The π population of C6 in 2-pyrone from energy bounds alone

2-Pyrone, C₅H₄O₂, is the planar ring O–C(O)–CH–CH–CH–CH, numbered 1 to 6 in that order, with O7 on C2. The ring atoms lie on a circle in the yz plane, with z pointing from its centre to O1 and numbers increasing from +z towards +y, and outside bonds are radial. It has O1–C2 = 1.39, C2–C3 = 1.47, C3–C4 = 1.36, C4–C5 = 1.44, C5–C6 = 1.36, C6–O1 = 1.33, C2–O7 = 1.20 and C–H = 1.09 Å. Ĥ is the Coulomb Hamiltonian of 8 π electrons (42 more are frozen) in 7 orbitals: π₁² π₂² π₃² π₄² of Hartree–Fock (RHF) in cc-pVDZ, and the 3 virtual π combinations closest to the STO-3G space. Its rounded integrals define a finite-basis problem, not the continuum one. Energies are in mEh, with totals counted from E(RHF) = −341.398 Eh. The Fock levels are π₁ −665 (57% on O1), π₂ −517 (50% on O7), π₃ −456 (35% on C4), π₄ −330 (28% on C3), π₅ 162 (30% on C4), π₆ 251 (32% on C2) and π₇ 402. Percentages are uncertified weights of orbitals on atoms and, below, of vectors in excitations i → a of the RHF determinant (only the largest are listed).

ψ is the lowest of 490 ¹A′ states (in Cs), and A is the π population of C6, the number of electrons in its atomic orbital. Operators are projected on these states. Atomic orbitals are the valence STO-3G functions, projected on the active orbitals and Löwdin-orthogonalized. Enclose ⟨A⟩ in ψ from the concavity of the lowest energy of Ĥ + λA, using a sharp floor under the second level and these trial states, found anew at each λ in fixed orbitals: Ritz vectors in the Hartree–Fock determinant's Krylov spaces. Bounds are rounded outwards. Widths are taken from the printed bounds; other table entries, intermediate steps and diagnostics use unrounded values.

As exceptions, the worked example's bounds on ⟨A⟩, its δ, each λ* and ratios quoted in the text come from the printed numbers. The Ritz bound U is rounded up, and Temple's L down.

Shell by shell, RHF gives 2×0.1228 (π₁) + 2×0.0916 (π₂) + 2×0.0428 (π₃) + 2×0.2039 (π₄) ≈ 0.922. A's spectrum lies between A₋ = 0 and A₊ = 2. With ψ as a trial state, the lowest ¹A′ level of Ĥ + λ(A − 0.92) obeys E₀(λ) ≤ E₀(0) + λ(⟨A⟩ − 0.92). So ⟨A⟩ is enclosed by a Ritz bound U ≥ E₀(0) and Temple's L = E − σ²/(β − E) ≤ E₀(±λ), where E and σ are a trial state's mean energy and spread. β is the second level (at λ = 0, 75% π₄ → π₅) rounded down, and is proved by an untimed Cholesky factorization after lifting the lowest state. λ is in mEh.

Krylov 4 (4 functions) has U = −70.50. At λ = 50, L = −70.144 − 26.795²/(211 + 70.144) ≈ −72.70, so ⟨A⟩ ≥ 0.92 + (−72.70 + 70.50)/50 ≈ 0.87. At λ = −50, L = −74.475 − 33.005²/(215 + 74.475) ≈ −78.24, so ⟨A⟩ ≤ 0.92 + (−70.50 + 78.24)/50 ≈ 1.08.
λ | E | σ | β | L | ⟨A⟩
−200 | −107.27 | 44.1 | 175 | −114.17 | ≤ 1.14
−100 | −81.97 | 36.3 | 208 | −86.53 | ≤ 1.09
−50 | −74.47 | 33.0 | 215 | −78.24 | ≤ 1.08
−20 | −71.67 | 31.0 | 216 | −75.01 | ≤ 1.15
−10 | −71.02 | 30.3 | 216 | −74.23 | ≤ 1.30
0 | −70.51 | 29.7 | 216 | −73.59 | –
10 | −70.15 | 29.0 | 215 | −73.11 | ≥ 0.65
20 | −69.93 | 28.4 | 215 | −72.77 | ≥ 0.80
50 | −70.14 | 26.8 | 211 | −72.70 | ≥ 0.87
100 | −73.42 | 25.6 | 202 | −75.81 | ≥ 0.86
200 | −90.85 | 33.1 | 173 | −95.00 | ≥ 0.79

Summed over excited states, the uncertified curvature −E₀″(0) is χ = 2×0.176²/288 (75% π₄ → π₅) + 2×0.244²/402 (44% π₄ → π₆) + 2×0.310²/533 (33% π₁ → π₅) + 2×0.257²/613 (37% π₁ → π₆) + … ≈ 0.00145. If the uncertainty δ = U − L(0) = 3.09 and χ stayed constant, ±λ would give a width of 2δ/λ + χλ, which is least, 0.19, at λ* = √(6.18/0.00145) ≈ 65. Of the actual 0.21, rounding aside, about 45% comes from the errors of L, 36% from curvature and the rest from the error of U. Upper bounds E cannot replace L: doing so at λ = ±2 would claim [0.9621, 0.9649], and miss the true 0.9681.

For each trial space, trying round λ in a range set by λ*, the excitation gap and A's spread, and with the width in units of 0.0462, the distance from RHF's 0.9219 to the uncertified true 0.9681:
trial | dimension | ms each | δ | λ* | best λ tried | lower | upper | width
RHF | 1 | <0.1 | 280 | 620 | ±200 | A₋ | A₊ | 43
Krylov 2 | 2 | 0.4 | 37 | 230 | ±200 | 0.55 | 1.42 | 19
Krylov 4 | 4 | 0.6 | 3.1 | 65 | ±50 | 0.87 | 1.08 | 4.5
Krylov 6 | 6 | 0.9 | 0.50 | 26 | ±20 | 0.930 | 1.010 | 1.7
Krylov 8 | 8 | 1 | 0.11 | 12 | ±10 | 0.950 | 0.987 | 0.80
Krylov 12 | 12 | 2 | 0.00089 | 1.1 | ±1 | 0.9664 | 0.9698 | 0.074

From Krylov 4 to Krylov 12, δ shrinks 3500-fold and the width 62-fold. The RHF value, 0.92194, is first excluded by Krylov 6, and Krylov 12 proves that correlation in this space raises ⟨A⟩ by 0.0444 to 0.0479. Of the uncertified shift, 0.0462, changes of occupation (chiefly π₂ −0.041, π₃ −0.050, π₄ −0.080, π₅ +0.084 and π₆ +0.060) supply 0.0124. The other 0.0338 is off-diagonal, A_pq times the density matrix, with its largest terms from π₄–π₅ (2×0.221×0.0671 ≈ 0.030), π₄–π₆ (2×0.201×(−0.0181) ≈ −0.0073) and π₂–π₆ (2×0.135×0.0254 ≈ 0.0069).